Weighted clusters for a compass-type model on the triangular lattice, K = (1, 1)

Spins 1/2 with Pauli matrices σ = (X, Y, Z) sit on the infinite triangular lattice. Its 2D cell has two sites (A1, A2), and A1(1,0) is A1 shifted by (1,0) cells. Each cell's six bonds form two symmetry classes:
class 1, K₁ = 1: x-bond A1–A1(1,0); y-bond A2–A2(1,0) (making chains)
class 2, K₂ = 1: z-bonds A1–A2, A1–A2(1,0), A1–A2(0,−1), A1–A2(1,−1) (making a connected net)
H = Σ K σᵞᵢσᵞⱼ counts each bond once. Here γ is the bond's own axis. Bound the ground-state energy per site, e.

Bounds are rounded outwards (lower ones down, upper ones up). Gaps and percentages come from the printed numbers.

Let k₁, k₂ be the means of ⟨σᵞσᵞ⟩ over each class. Then e = k₁ + 2k₂. A symmetry that permutes the bonds' axes permutes X, Y and Z with them, by a rotation that includes time reversal if the permutation is odd. A site's half of its bonds splits by axis into anticommuting sums, with norms (1, 2) at A1. Their squares add, so e ≥ −√(1² + 2²) ≥ −2.2361.

Any state bounds e from above. These repeat a unit along the given cell vectors, perhaps with commuting or disjoint gates on top, so that interval arithmetic can evaluate them on the infinite lattice.
optimized unit | repeated by | e ≤
two unentangled spins | (1,0) (0,1) | −2 + 10⁻⁶
two spins with 6 commuting gates exp(−iθSᶻSᶻ), one a bond, in local axes | (1,0) (0,1) | −2.0620
one 16-site cluster | (4,0) (1,2) | −2.0473
one 16-site cluster joined by three 4-site gates | (4,0) (1,2) | −2.0629

For Anderson's cluster bound, spread one cell's total couplings, 2 for k₁ and 4 for k₂, over the matching terms in a cluster, to make an operator W. Averaged over its symmetry copies, ⟨W⟩ = 2e in the ground state, so e ≥ λ/2 for its lowest eigenvalue λ. The weights can be tuned, and other terms added with weights that cancel over equivalent places, since neither changes that average. These are six of 48 clusters tried with tuned weights, each the best trade-off of bound and simplicity in its size range, except V, picked as a weaker contrast:
I, a triangle with two of its nine neighbours: A1, A2, A2(1,0), A1(1,0), A1(−1,0)
II, a triangle with four of its nine neighbours: A1, A2, A2(1,0), A1(1,0), A1(−1,0), A2(−1,0), A2(2,0)
III, a triangle with four of its nine neighbours and two further sites: A1, A2, A2(1,0), A1(1,0), A1(−1,0), A2(−1,0), A2(2,0), A1(2,0), A1(−2,0)
IV, a triangle with six of its nine neighbours and two further sites: A1, A2, A2(1,0), A1(1,0), A1(−1,0), A2(−1,0), A2(2,0), A1(1,1), A1(−1,1), A1(2,0), A1(−2,0)
V, A1 with its six neighbours and four further sites: A1, A1(1,0), A1(−1,0), A2, A2(1,0), A2(0,−1), A2(1,−1), A1(0,1), A1(0,−1), A1(2,0), A1(−2,0)
VI, A1 with its six neighbours and six further sites: A1, A1(1,0), A1(−1,0), A1(2,0), A1(−2,0), A2, A2(1,0), A2(0,−1), A2(1,−1), A2(−1,0), A2(2,0), A2(−1,−1), A2(2,−1)

The table has certified lower bounds on e, with the number of free weights in brackets. The gap is from a row's best bound to the best trial state's energy, relative to that energy's magnitude, 2.0629.
cluster | sites | bonds by class | equal weights | tuned weights | added pair terms | added four-site terms | gap | seconds
I | 5 | 3+4 | −2.1107 | −2.1076 (2) | −2.0796 (8) | −2.0771 (16) | 0.69% | 0.1
II | 7 | 5+6 | −2.0902 | −2.0744 (4) | −2.0699 (21) | −2.0697 (171) | 0.33% | 0.9
III | 9 | 7+8 | −2.0823 | −2.0670 (6) | −2.0654 (40) | not run | 0.12% | 1
IV | 11 | 7+12 | −2.1058 | −2.0661 (8) | −2.0642 (58) | not run | 0.063% | 13
V | 11 | 6+12 | −2.1475 | −2.0886 (4) | −2.0644 (28) | not run | 0.073% | 4
VI | 13 | 10+16 | −2.0853 | −2.0647 (6) | −2.0640 (46) | not run | 0.053% | 32
On VI, tuned weights close 92% of the gap from −2.0853 and added pair terms 3.1%.

Number the sites of III from 1 to 9. Each row's terms share its weight evenly.
for | terms | equal weight | mean in a ground state of that W | tuned weight
k₁ | 1–4, 1–5 | 4/7 | −0.158 | 0.72
k₁ | 2–3 | 2/7 | −0.158 | 0.48
k₁ | 2–6, 3–7 | 4/7 | −0.164 | 0.51
k₁ | 4–8, 5–9 | 4/7 | −0.206 | 0.29
k₂ | 1–2, 1–3 | 1 | −0.948 | 1.76
k₂ | 2–5, 3–4 | 1 | −0.946 | 2.08
k₂ | 4–7, 5–6 | 1 | −0.957 | 0.12
k₂ | 6–9, 7–8 | 1 | −0.967 | 0.04
Equal weights let k₁ be −0.206 on 4–8 but −0.158 on the equivalent 2–3. Tuning gives these two terms the weights 0.15 and 0.48, and both means become −0.144 in a mixture of the tuned W's lowest states. With these rounded weights, interval Cholesky factorization proves W ≥ −4.1339, so e ≥ −2.0670.

That optimum still tells apart operators that the lattice makes equivalent. Added terms equalize the set below, the best of up to four tried, using one of the 34 further free weights.
added terms | mean beforehand | weight
Z₅Z₈, Z₄Z₉ | 0.952 | −0.21
Z₆Z₇ | 0.977 | 0.21
The eight earlier weights are now 0.8, 0.44, 0.44, 0.32, 1.98, 1.57, 0.61, −0.16. With this rounding, W ≥ −4.1318, so e ≥ −2.0659, a gain of 0.0011. The table's −2.0654 comes from a separate certificate, with all 40 free weights tuned to seven decimals.

The best lower bound is the table's entry for VI with added pair terms, whose certificate isn't printed. So −2.0640 ≤ e ≤ −2.0629. Diagonalizing 16 sites with periods (4,0) (0,2) gives an uncertified −2.0648, which the lower bound rules out for the infinite lattice.

Retuning cluster IV, without added terms, at other values of K₂ gives these bounds, beside its uncertified means:
K₂ | e ≥ | k₁ | k₂
0.25 | −1.0256 | −0.97 | −0.12
0.5 | −1.1819 | −0.56 | −0.63
0.75 | −1.5935 | −0.22 | −0.92
1.25 | −2.5517 | −0.11 | −0.98
1.5 | −3.0426 | −0.09 | −0.99
2 | −4.0317 | −0.06 | −0.99
Used as a trial state at another K₂, the original ground state has energy e + (2k₂)(K₂ − 1), which can't be below that row's bound. Since e ≤ −2.0629, K₂ = 1.25 gives k₂ ≥ (−2.5517 + 2.0629)/0.5 ≥ −0.978 and K₂ = 0.75 gives k₂ ≤ (−1.5935 + 2.0629)/(−0.5) ≤ −0.938.